Barta's bound for the Heisenberg model on a 12-site fragment of the body-centred cubic lattice

For 12 spins 1/2, H = Σ Sᵢ·Sⱼ over 17 bonds: 1–3, 1–4, 1–5, 2–6, 3–7, 4–7, 4–8, 4–9, 5–7, 5–9, 6–8, 6–9, 6–10, 7–11, 8–12, 9–12, 10–12. Bound the lowest energy E with total Sᶻ = 0, and the step from E to the lowest energy with Sᶻ = 1.

Bounds are rounded outwards (lower ones down, upper ones up) unless marked “about”. Errors and the step's range come from the printed bounds.

Rotating the sublattice {1,2,7,8,9,10} by π about z (Marshall) makes every exchange element −1/2, so E ≥ min Hψ/ψ for any ψ > 0 on the 924 configurations with 6 spins down. By Lieb–Mattis the ground state has spin (6 − 6)/2 = 0, so E is its energy. If a counts antiparallel bonds, ψ = 1 has Hψ/ψ = 4.25 − a. As a is at most 17 and averages 17×2×6×6/(12×11) = 102/11, −12.75 ≤ E ≤ −5.022.

Take ψ = tᵃ with t = 1.27. Exchanging an antiparallel bond's spins adds −½t^(the change in a) to the diagonal energy. The worst configuration at each a:
a | configurations | down spins of the worst | Hψ/ψ
17 | 2 | {1,2,7,8,9,10} | −4.25 − ½(4t⁻³ + 4t⁻⁴ + 6t⁻⁵ + 3t⁻⁶) ≥ −7.261
15 | 2 | {1,7…11} | −3.25 − ½(2t⁻² + 4t⁻³ + 4t⁻⁴ + 4t⁻⁵ + t⁻⁶) ≥ −6.340
14 | 12 | {2,3,7,8,9,10} | −2.75 − ½(t³ + 2t⁻¹ + t⁻² + 4t⁻³ + 3t⁻⁴ + 2t⁻⁵ + t⁻⁶) ≥ −6.847
13 | 34 | {2,5,7,8,9,10} | −2.25 − ½(t⁴ + 1 + t⁻¹ + 2t⁻² + 4t⁻³ + 3t⁻⁴ + t⁻⁵) ≥ −6.769
12 | 58 | {1,2,5,7,8,10} | −1.75 − ½(t⁵ + 5t⁻¹ + 4t⁻² + 2t⁻³) ≥ −7.099
11 | 98 | {1,2,4,7,8,10} | −1.25 − ½(t⁶ + 2 + 6t⁻¹ + 2t⁻²) ≥ −7.331
10 | 166 | {3,5,6,7,8,10} | −0.75 − ½(2t² + 6t + 2) ≥ −7.173
9 | 234 | {1,5,6,9,10,11} | −0.25 − ½(2t³ + t² + 6t) ≥ −6.915
8 | 194 | {2,3,4,6,7,8} | 0.25 − ½(t⁴ + t³ + 3t² + 3t) ≥ −6.400
7 | 86 | {1,2,5,6,9,10} | 0.75 − ½(2t⁵ + t² + 4t) ≥ −5.901
6 | 18 | {2,3,6,7,10,11} | 1.25 − ½(2t⁴ + 4t³) ≥ −5.449
5 | 14 | {1,3,4,7,8,11} | 1.75 − ½(t⁶ + 2t³ + 2t²) ≥ −4.010
4 | 4 | {1,3,4,5,7,9} | 2.25 − ½(t⁵ + t⁴ + 2t³) ≥ −2.752
3 | 2 | {1,3,4,5,7,11} | 2.75 − ½(2t³ + t²) ≥ −0.105
So E ≥ −7.331. Raising t worsens the row a = 11, and lowering it a = 17. Numerically, those values of a hold 13% and 22% of the true state's weight.

For comparison, H is the sum of the stars of 1, 2, 3 and 4 bonds around {1,2,7,8,9,10}, with the minima −(1 + 2)/4, −(2 + 2)/4, −(3 + 2)/4 and −(4 + 2)/4, so E ≥ −0.75 − 1 − 2×1.25 − 2×1.5 = −7.25.

The eigenvector certifies −6.42139 ≤ E ≤ −6.42138. Barta's and Rayleigh's bounds, each optimized, with parameters counted after symmetry and errors relative to that upper end:
  tᵃ (1 parameter): −7.302 (14%) and −6.197 (3.5%)
  a factor per bond (9 parameters): −6.945 (8.2%) and −6.285 (2.1%)
  + pairs at distance 2 (20 parameters, 0.1 s): −6.744 (5.0%) and −6.363 (0.91%)
  + all pairs (30 parameters, 0.1 s): −6.624 (3.2%) and −6.386 (0.55%)
Rayleigh's best t is about 1.358, and at its unrounded value Barta's bound is about −8.1.

With 5 spins down, such functions give [−6.498, −6.259]. So by them alone the singlet–triplet gap lies between −6.498 + 6.386 = −0.112 and −6.259 + 6.624 = 0.365, which doesn't even show its sign. That sector's eigenvector certifies [−6.27184, −6.27183], and the two eigenvectors narrow the difference to [0.14954, 0.14956].